Moment hierarchy for the spin-1/2 Heisenberg model on the Union Jack lattice with centred triangles, J = (1, 1, 1, 1)

Spins 1/2 sit on the infinite Union Jack lattice with centred triangles. Its 2D cell has six sites (A, B, C1 to C4), and A(1,0) is A shifted by (1,0) cells. Each cell's 18 bonds form four symmetry classes:
class 1, J₁ = 1: A–A(1,0), A–A(0,1) (making a connected net)
class 2, J₂ = 1: A–B, A–B(1,0), A–B(0,−1), A–B(1,−1) (making a connected net)
class 3, J₃ = 1: A–C1, A–C1(1,0), A–C2, A–C2(1,0), A–C3, A–C3(0,−1), A–C4, A–C4(0,−1) (spokes, making a connected net)
class 4, J₄ = 1: B–C1(0,1), B–C2, B–C3, B–C4(−1,0) (spokes, making four-arm stars)
H = Σ J Sᵢ·Sⱼ counts each bond once, with ħ = 1. Bound the ground-state energy per site, e.

Bounds and proved ranges are rounded outwards (lower ends down, upper ends up), and a tiny safety margin can shift even round values. Gaps and percentages come from the printed numbers.

Let c₁, c₂, c₃, c₄ be the means of ⟨S·S⟩ over each class. Then e = (1/3)c₁ + (2/3)c₂ + (4/3)c₃ + (2/3)c₄. Squares give a first bound. Their four-spin terms cancel by S×S = iS, and an unbonded pair is given its extreme S·S.
Let S be A's spin, and L₁ the sum over A(1,0), A(−1,0), A(0,1), A(0,−1), L₂ the sum over B, B(1,0), B(0,−1), B(1,−1) and L₃ the sum over C1, C1(1,0), C2, C2(1,0), C3, C3(0,−1), C4, C4(0,−1). For U = −5.7 S − 0.2 L₁ − 0.1 L₂ − 0.5 L₃ + iS×(0.5 L₁ + 0.2 L₂ + L₃) and V = 2.8 + S·(0.5 L₁ + 0.2 L₂ + L₃),
  0 ≤ U†·U + V² = 32.2075 + 10.33 S·L₁ + 4.46 S·L₂ + 20.7 S·L₃ + 0.2275 L₁² + 0.19 L₁·L₂ + 0.95 L₁·L₃ + 0.04 L₂² + 0.4 L₂·L₃ + L₃².
On average S·L₁ = 4c₁, S·L₂ = 4c₂, S·L₃ = 8c₃, L₁² ≤ 6, L₁·L₂ ≤ 2 + 8c₂, L₁·L₃ ≤ 6 + 8c₃, L₂² ≤ 6, L₂·L₃ ≤ 6 + 8c₄ and L₃² ≤ 20, so 41.32 c₁ + 19.36 c₂ + 173.2 c₃ + 3.2 c₄ ≥ −62.2925.
Let S be B's spin, and L₂ the sum over A, A(−1,0), A(0,1), A(−1,1) and L₄ the sum over C1(0,1), C2, C3, C4(−1,0). For U = −3.3 S − 0.5 L₂ − 0.5 L₄ + iS×(L₂ + L₄) and V = 1.7 + S·(L₂ + L₄),
  0 ≤ U†·U + V² = 11.0575 + 11.3 S·L₂ + 11.3 S·L₄ + L₂² + 2L₂·L₄ + L₄².
On average S·L₂ = 4c₂, S·L₄ = 4c₄, L₂² ≤ 4 + 8c₁, L₂·L₄ ≤ 2 + 8c₃ and L₄² ≤ 6, so 8c₁ + 45.2 c₂ + 16c₃ + 45.2 c₄ ≥ −25.0575.
Let S be C1's spin, and L₃ the sum over A, A(−1,0) and L₄ the spin of B(0,−1). For U = −1.8 S − 0.5 L₃ − 0.5 L₄ + iS×(L₃ + L₄) and V = 0.9 + S·(L₃ + L₄),
  0 ≤ U†·U + V² = 3.24 + 5.2 S·L₃ + 5.2 S·L₄ + L₃² + 2L₃·L₄ + L₄².
On average S·L₃ = 2c₃, S·L₄ = c₄, L₃² = 1.5 + 2c₁, L₃·L₄ = 2c₂ and L₄² = 0.75, so 2c₁ + 4c₂ + 10.4 c₃ + 5.2 c₄ ≥ −5.49.
Multiplying by 0.003819, 0.008562 and 0.05143 and adding gives e ≥ −0.73479 + R, with the remainder R = 0.00418 c₁ + 0.000009 c₂ + 0.00002 c₃ + 0.000008 c₄ (rounded away from zero). Since c₁ ≥ −3/4, c₂ ≥ −3/4, c₃ ≥ −3/4 and c₄ ≥ −3/4, R ≥ −0.00317. So e ≥ −0.7380.

Any state bounds e from above. These repeat a unit along the given cell vectors, perhaps with commuting or disjoint gates on top, so that interval arithmetic can evaluate them on the infinite lattice.
optimized unit | repeated by | e ≤
six unentangled spins | (1,0) (0,1) | −0.2916
six spins with 18 commuting gates exp(−iθSᶻSᶻ), one a bond, in local axes | (1,0) (0,1) | −0.4464
one 12-site cluster | (1,1) (1,−1) | −0.4454
one 12-site cluster joined by three 4-site gates | (1,1) (1,−1) | −0.4761

The matrix ⟨P†Q⟩ over any list of operators is positive semidefinite in every state. A ground state averaged over symmetries keeps its energy, so entries can be equated under translations and 8 point operations, and many vanish or coincide by spin symmetries and time reversal. Optimizing over the remaining entries, or moments, is a semidefinite program, whose dual certificate is verified in interval arithmetic. Lists are centred on A, B and C1, with 1 included, and reach is the sum of an operator's sites' distances from the centre, in bonds. For example, with A, A(1,0), B as sites 0 to 2, the matrix's real part, summed over components, includes
P \ Q | S₀ | S₁ | S₂ | iS₀×S₁ | iS₀×S₂
S₀ | 3/4 | c₁ | c₂ | −c₁ | −c₂
S₁ | c₁ | 3/4 | ⟨S₁·S₂⟩ | c₁ | 0
S₂ | c₂ | ⟨S₁·S₂⟩ | 3/4 | 0 | c₂
iS₀×S₁ | −c₁ | c₁ | 0 | 3/8 − (1/2)c₁ | (1/2)⟨S₁·S₂⟩
iS₀×S₂ | −c₂ | 0 | c₂ | (1/2)⟨S₁·S₂⟩ | 3/8 − (1/2)c₂

rung | operators added (how many at each centre) | moments | e ≥ | relative gap to −0.4761 | uncertified c₁, c₂, c₃, c₄ | seconds
1 | Sᵢ to reach 1 (17+9+4) | 22 | −0.8751 | 84% | 0.14, 0.12, −0.50, −0.49 | <0.1
2 | Sᵢ to reach 3 (121+109+80) | 203 | −0.8751 | 84% | 0.12, 0.13, −0.50, −0.50 | 0.2
3 | Sᵢ·Sⱼ on bonds to reach 4 (152+120+74) | 740 | −0.7062 | 48% | −0.10, −0.01, −0.30, −0.40 | 0.8
4 | Sᵢ×Sⱼ on bonds to reach 3 (96+64+37) | 1322 | −0.5556 | 17% | 0.03, 0.02, −0.27, −0.33 | 3
5 | rank-2 SᵢSⱼ on bonds to reach 3 (96+64+37) | 1322 | −0.5556 | 17% | 0.03, 0.02, −0.27, −0.33 | 3
6 | Sᵢ to reach 4 (209+197+156); Sᵢ·Sⱼ on bonds to reach 7 (472+440+335); Sᵢ×Sⱼ on bonds to reach 5 (248+216+147); rank-2 SᵢSⱼ on bonds to reach 5 (248+216+147) | 4200 | −0.5555 | 17% | 0.03, 0.02, −0.27, −0.33 | 58
Rank 2 is the symmetric traceless part of the tensor product. The levels of a four-arm star require 4c₄ ≥ −1.5, but rungs 1, 2 and 3 have −1.96, −2.00 and −1.60. Rung 4 has −1.32.

Starting from rung 5's −0.5556, each group of operators is either dropped or extended by one shell, and the extensions' gains were used to choose rung 6:
operators | e ≥ if dropped | next reach (how many) | moments | e ≥ if extended
Sᵢ | −0.5883 | 4 (209+197+156) | 1476 | −0.5555
Sᵢ·Sⱼ on bonds | −0.5556 | 5 (248+216+147) | 1740 | −0.5556
Sᵢ×Sⱼ on bonds | −0.5883 | 4 (152+120+74) | 1797 | −0.5556
rank-2 SᵢSⱼ on bonds | −0.5556 | 4 (152+120+74) | 1797 | −0.5556
Adding Sᵢ·Sⱼ on bonds gained 0.1689 at first, but none of that is lost by dropping them now.

Rung 6 raises the −0.7380 worked out above to −0.5555, with a separate certificate that isn't printed. So −0.5555 ≤ e ≤ −0.4761, which is 0.1845 to 0.2639 below the unentangled state's −0.2916. Minimizing and maximizing a mean under rung 5 and e ≤ −0.4761 bounds it too.
symmetry-averaged mean | rung 6, uncertified | best trial state | proved range
c₁ | 0.025 | 0.101 | ≥ −0.312
c₂ | 0.019 | 0.100 | −0.260 to 0.210
c₃ | −0.266 | −0.256 | not run
c₄ | −0.332 | −0.353 | −0.401 to 0.047
S·S on A–C1(0,1) (2 steps) | −0.054 | not run | ≥ −0.311
S·S on A–C1(0,−1) (2 steps) | −0.086 | not run | ≥ −0.350
S·S on A–C1(−1,1) (3 steps) | −0.114 | not run | ≥ −0.424
S·S on A–C1(−1,−1) (3 steps) | −0.112 | not run | not run
S·S on A–C1(−1,2) (4 steps) | −0.112 | not run | not run

At other values of the spin S, rung 5 and a state with commuting gates, its repeating unit and angles chosen afresh for each row, give these bounds, beside the rung's uncertified means, all divided by S²:
S | e/S² ≥ | e/S² ≤ | relative gap | c₁ | c₂ | c₃ | c₄ | S·S on A–C1(0,1)
1 | −1.7466 | −1.4394 | 21% | 0.11 | 0.10 | −0.87 | −1.03 | −0.23
3/2 | −1.5564 | −1.3422 | 16% | 0.10 | 0.13 | −0.79 | −0.93 | −0.23
2 | −1.4598 | −1.2961 | 13% | 0.09 | 0.15 | −0.75 | −0.89 | −0.23
5/2 | −1.4014 | −1.2693 | 10% | 0.07 | 0.17 | −0.72 | −0.86 | −0.23
3 | −1.3624 | −1.2516 | 8.9% | 0.05 | 0.18 | −0.70 | −0.85 | −0.23